Two charged anyons with statistics parameter 1/4 in a trap, between two solvable couplings

Two anyons in a plane gain the phase exp(iπα), α = 1/4, on exchange, and their wavefunction vanishes at contact. They have H = ½(p₁² + p₂² + r₁² + r₂²) + V in oscillator units, with V = 5/r at distance r. E is the lowest level with relative angular momentum −2 + α and an unexcited centre of mass.

Bounds are rounded outwards (lower ones down, upper ones up), and λ's fraction of the way between the solvable couplings is rounded down. Relative errors come from the printed numbers.

Write the state as f(r) times the free r^(7/4) exp(−r²/4). On f, H = 15/4 + K + V, and means ⟨…⟩ have the weight r^(9/2) exp(−r²/2). Here Krᵏ = k rᵏ − k(k + 7/2) rᵏ⁻². With V = λ/r and ε = E − 15/4, f = Σcₖrᵏ needs k(k + 7/2)cₖ = λcₖ₋₁ + (k − 2 − ε)cₖ₋₂, with c₀ = 1.

To end at degree 2 the series needs ε = 2, and then c₁ = (2/9)λ, c₂ = −2/11 + (2/99)λ² and c₃ = −(80/3861)λ + (4/3861)λ³. The largest zero of c₃, λ² = 20, λ ≈ 4.472136, gives the nodeless ground state f ≈ 1 + 0.9938r + 0.2222r².

To end at degree 3 the series needs ε = 3, and then c₁ = (2/9)λ, c₂ = −3/11 + (2/99)λ², c₃ = −(142/3861)λ + (4/3861)λ³ and c₄ = 1/110 − (2/1053)λ² + (2/57915)λ⁴. The largest zero of c₄, λ² = 55/2 + √493, λ ≈ 7.050078, gives likewise f ≈ 1 + 1.567r + 0.7314r² + 0.1037r³.

ε(λ) is concave, being a minimum of linear functions, and λ = 5 lies at least 0.20476 of the way from 4.472136 to 7.050078, so ε ≥ 2 + 0.20476 ≥ 2.2047. The two exact states, used as trial states, give the tangents 2 + 0.527864 × 0.405637 ≤ 2.2142 and 3 − 2.050078 × 0.371827 ≤ 2.2378, whose slopes are their means of 1/r. The chord can be rescaled. Give the first problem 0.8 of the relative kinetic energy and 0.779 of the trap, and the second the rest. They use 4.472136(0.8³ × 0.779)^¼ + 7.050078(0.2³ × 0.221)^¼ ≈ 4.9996 of λ, so ε ≥ (19/4)√(0.8 × 0.779) + (23/4)√(0.2 × 0.221) − 11/4 ≥ 2.2086.

At λ = 5 itself, take ε = 2.182, the best from a scan, and stop at degree 3, working with exact coefficients and rounding only for display:
f ≈ 1 + (10/9)r + 0.30669r² + 0.011287r³
(K + V − 2.182)f ≈ 0.0006191r² + 0.009233r³.
Both are positive, so Barta gives ε ≥ 2.182.
With 2.323 and degree 2:
f ≈ 1 + (10/9)r + 0.29387r²
(K + V − 2.323)f ≈ −0.0006566r − 0.09492r².
Their signs differ everywhere, so the mean energy is lower and ε ≤ 2.323.

⟨Krᵏ⟩ = 0 and ⟨r⟩ = μ = √2 Γ(13/4)/Γ(11/4) ≈ 2.241535 give ⟨r²⟩ = 11/2, ⟨r³⟩ = (13/2)μ, ⟨r⁴⟩ = 165/4, ⟨r⁵⟩ = (221/4)μ and ⟨r⁶⟩ = 3135/8. So Barta's unrounded f has ⟨f²⟩ ≈ 32.225, mean 2.182 + 0.03014230 and variance 0.0001725. The series ends at degree 4 with one change of sign at λ ≈ 4.797, where the second level is therefore at least 4, and it rises with λ, so Temple subtracts 0.0001725/(4 − 2.21214230).

Against the estimate ε ≈ 2.21205008 from 14 powers:
method | ε | relative error
chord | ≥ 2.2047 | 0.33%
rescaled chord | ≥ 2.2086 | 0.16%
series of degree 3 | ≥ 2.182 | 1.4%
Temple | ≥ 2.2120458 | 0.00019%
better tangent | ≤ 2.2142 | 0.097%
series of degree 2 | ≤ 2.323 | 5.0%
mean of Barta's f | ≤ 2.212143 | 0.0042%
Hence 5.9620458 ≤ E ≤ 5.962143.